Proving the ground-state spin of a linear bridge between formally t₂g³ and t₂g⁵ ions as the crystal field varies

The cluster has eight orbitals and 12 electrons, with model parameters in eV:
- ion A: orbitals xz, yz and xy at ε = −5, with yz raised by 0.3; U = 3, J = 0.5
- ligand L: orbitals x and y at ε = 0; no interaction
- ion B: orbitals xz, yz and xy at ε = −8.5, with yz raised by 0.3; U = 3, J = 0.5
Each atom has Σ εᵢnᵢ + U Σ nᵢ↑nᵢ↓, plus Kanamori's (U − 5J/2)nᵢnⱼ − 2J Sᵢ·Sⱼ + J(c†ᵢ↑c†ᵢ↓cⱼ↓cⱼ↑ + h.c.) for each pair of its orbitals. The hopping −t Σσ (c†ᵢσ cⱼσ + h.c.) has t = 0.9 for A(xz)–L(x), A(yz)–L(y), B(xz)–L(x) and B(yz)–L(y).

Let H(λ) be this Hamiltonian with λ eV added to the levels of A(xz) and B(xz). E(S) is the finite model's lowest energy with 12 electrons and total spin S. Which spin is lowest at each point of 2 ≤ λ ≤ 5?

Lower bounds are rounded down, intervals where the spin is proved are rounded inwards, and those that contain a crossing outwards. Percentages come from the printed intervals.

Values on a grid prove nothing in between, but each E is a minimum of functions linear in λ, and so is concave. It therefore lies above the chord through any two lower bounds, between their points, and below the straight line ⟨H(λ)⟩ of any one trial state, whose slope is that state's occupation of the raised orbitals. The lower bounds below come from verified Cholesky factorizations (the numbers of multiplets are 336 for S = 0 and 378 for S = 1; 0.3 s in all), and the lines from the lowest state at each point, rounded upwards.

λ | E(0) ≥ | line above E(0) | E(1) ≥ | line above E(1) | other spins ≥
2 | −29.3406 | −31.7975 + 1.2286λ | −29.3992 | −31.9064 + 1.2537λ | −28.8387
3 | −28.1573 | −31.5955 + 1.1462λ | −28.1992 | −31.6689 + 1.1566λ | −26.7677
3.2 | −27.9292 | −31.5598 + 1.1346λ | −27.9693 | −31.6282 + 1.1435λ | −26.3564
3.27 | −27.8863 | −28.8605 + 0.298λ | −27.8894 | −31.6145 + 1.1393λ | −26.2126
3.3 | −27.8774 | −28.8463 + 0.2937λ | −27.8552 | −31.6088 + 1.1375λ | −26.1510
5 | −27.5287 | −28.2353 + 0.1414λ | −25.9842 | −31.3506 + 1.0733λ | −22.6813

The lines above E(0) from λ = 3.3 and 5 meet at λ ≈ 4.0118, at a height of −27.6680. The nearest rival chord, under E(1), is at −27.0718 there and clears both ends too, so S = 0 on that whole interval. Between λ = 3.27 and 3.3, the chord under E(0) minus the line −31.6145 + 1.1393λ above E(1) goes from 0.002689 to −0.02259, which gives S = 1 from 3.27 up to 3.273. Between λ = 5 and 3.3, the chord under E(1) minus the line −28.2353 + 0.1414λ above E(0) goes from 1.5441 to −0.08652, which gives S = 0 from 5 down to 3.391. The points were chosen one at a time, each near the middle of a long stretch that was still open. Using every interval's chords and the lines from its two ends, they decide this much:

point added | proved | share of the range left open
2 and 5 | S = 1 on (2, 2.08); S = 0 on (3.46, 5) | 46%
3 | S = 1 on (2, 3.04); S = 0 on (3.41, 5) | 12%
3.2 | S = 1 on (2, 3.24); S = 0 on (3.4, 5) | 5.3%
3.3 | S = 1 on (2, 3.263); S = 0 on (3.275, 5) | 0.40%
3.27 | S = 1 on (2, 3.2734); S = 0 on (3.274, 5) | 0.020%

The triplet and the singlet cross somewhere in 3.2734 ≤ λ ≤ 3.2740. At λ = 3.27 their lines' slopes are 1.1393 and 0.298, so raising λ favours the singlet.